Casimir inequalities for a spin-½ Heisenberg strip with four sites, two pentagons and two hexagons per cell

Each cell n ∈ ℤ has spins aₙ, bₙ, cₙ and dₙ of length ½ (ħ = 1), and

H = Σₙ [aₙ·bₙ − 2 (aₙ·cₙ + cₙ·dₙ + cₙ·cₙ₊₁) + bₙ·aₙ₊₁ + dₙ·bₙ₊₁].

Bound the ground-state energy per cell, e, in exact rationals by adding angular momenta.

Bounds and percentage ranges are rounded outwards (lower ends down, upper ends up), but a fraction's decimal after ≈ is rounded to the nearest. The gap and percentages come from the printed bounds.

Averaged over n, let x = ⟨aₙ·bₙ⟩, y = ⟨aₙ·cₙ⟩, z = ⟨bₙ·aₙ₊₁⟩, u = ⟨cₙ·dₙ⟩, v = ⟨cₙ·cₙ₊₁⟩ and w = ⟨dₙ·bₙ₊₁⟩, so that e = x − 2y + z − 2u − 2v + w. A block here is two groups of spins, with one coupling inside each and one between them. The pairs in a group of total length A add up to [A(A + 1) − Σs(s + 1)]/2, and groups of lengths A ≥ B have a scalar product in [−B(A + 1), AB]. A block's lowest level is a linear inequality on the means, and a linear program combines these.

Single bonds give x ≥ −3/4, y ≤ 1/4, z ≥ −3/4, u ≤ 1/4, v ≤ 1/4 and w ≥ −3/4, so e ≥ −3/4 − 1/2 − 3/4 − 1/2 − 1/2 − 3/4 = −15/4 = −3.75.

Blocks of three spins:
- b₁·(a₁ + a₂) ≥ −½×(1 + 1), so x + z ≥ −1 (the last optimum had −3/2).
- b₂·(d₁ + a₂) ≥ −½×(1 + 1), so x + w ≥ −1 (was −3/2).
- b₂·(d₁ + a₃) ≥ −½×(1 + 1), so z + w ≥ −1 (was −3/2).
Then e = (1/2)(x + z) + (1/2)(x + w) − 2y + (1/2)(z + w) − 2u − 2v ≥ −1/2 − 1/2 − 1/2 − 1/2 − 1/2 − 1/2 = −3. An optimal point is x = −1/2, y = 1/4, z = −1/2, u = 1/4, v = 1/4, w = −1/2.

Blocks of four spins:
- b₂·(d₁ + a₂ + a₃) ≥ −½×(3/2 + 1), so x + z + w ≥ −5/4 (was −3/2).
Then e = (x + z + w) − 2y − 2u − 2v ≥ −5/4 − 1/2 − 1/2 − 1/2 = −11/4 = −2.75. An optimal point is x = −1/4, y = 1/4, z = −1/4, u = 1/4, v = 1/4, w = −3/4. Such blocks of five or six gain nothing in x, y, z, u, v and w alone.

All two-group blocks of up to six among nine consecutive spins (ordered a₁, b₁, c₁, d₁, a₂, …), with 32 unknowns, stay at −11/4.

From above, take products of blocks in which two groups at full length are coupled to their least total spin. The projection theorem gives the moments, and a bond between blocks has their product. Periods of 1 and 2 cells were searched.
- Single spins, repeated every cell: point a₁, c₁, d₁ up and b₁ down. Then x = −1/4, y = 1/4, z = −1/4, u = 1/4, v = 1/4 and w = −1/4, so e ≤ −9/4 = −2.25.
- Pairs: nothing lower was found.
- Up to five spins, repeated every two cells: couple d₁ + a₂ + a₃ (spin 3/2) with b₂ to total spin 1, pointing up, so that, for example, ⟨d₁·b₂⟩ = −5/12, ⟨dᶻ₁⟩ = 5/12 and ⟨bᶻ₂⟩ = −1/4; point c₁, c₂, d₂ up and b₁ down. Then x = (−5/24 − 5/12)/2 = −5/16, y = 5/24, z = (−5/24 − 5/12)/2 = −5/16, u = (5/24 + 1/4)/2 = 11/48, v = 1/4 and w = (−5/12 − 1/4)/2 = −1/3, so e ≤ −7/3 ≈ −2.3333.

Numerically, locally translation-invariant density matrices on 11 spins certify e ≥ −2.590 (1 s for the best cluster tried), and a matrix-product state of bond dimension 32 certifies e ≤ −2.574 (1 s). The gap between the rational bounds −11/4 and −7/3 is 0.417, about 16% of |e| ≈ 2.574. By the numerical bounds, the rational lower bound's own error is 38 to 43% of that gap.

The matrix-product state has x = −0.364, y = 0.231, z = −0.357, u = 0.234, v = 0.248 and w = −0.426 (uncertified). Its excess over −11/4 is the sum of each inequality's slack times its multiplier:

inequality | slack | multiplier | product
x + z + w ≥ −5/4 | 0.103 | 1 | 0.103
y ≤ 1/4 | 0.019 | 2 | 0.038
u ≤ 1/4 | 0.016 | 2 | 0.032
v ≤ 1/4 | 0.002 | 2 | 0.004

These products, from the rounded means, add up to 0.177.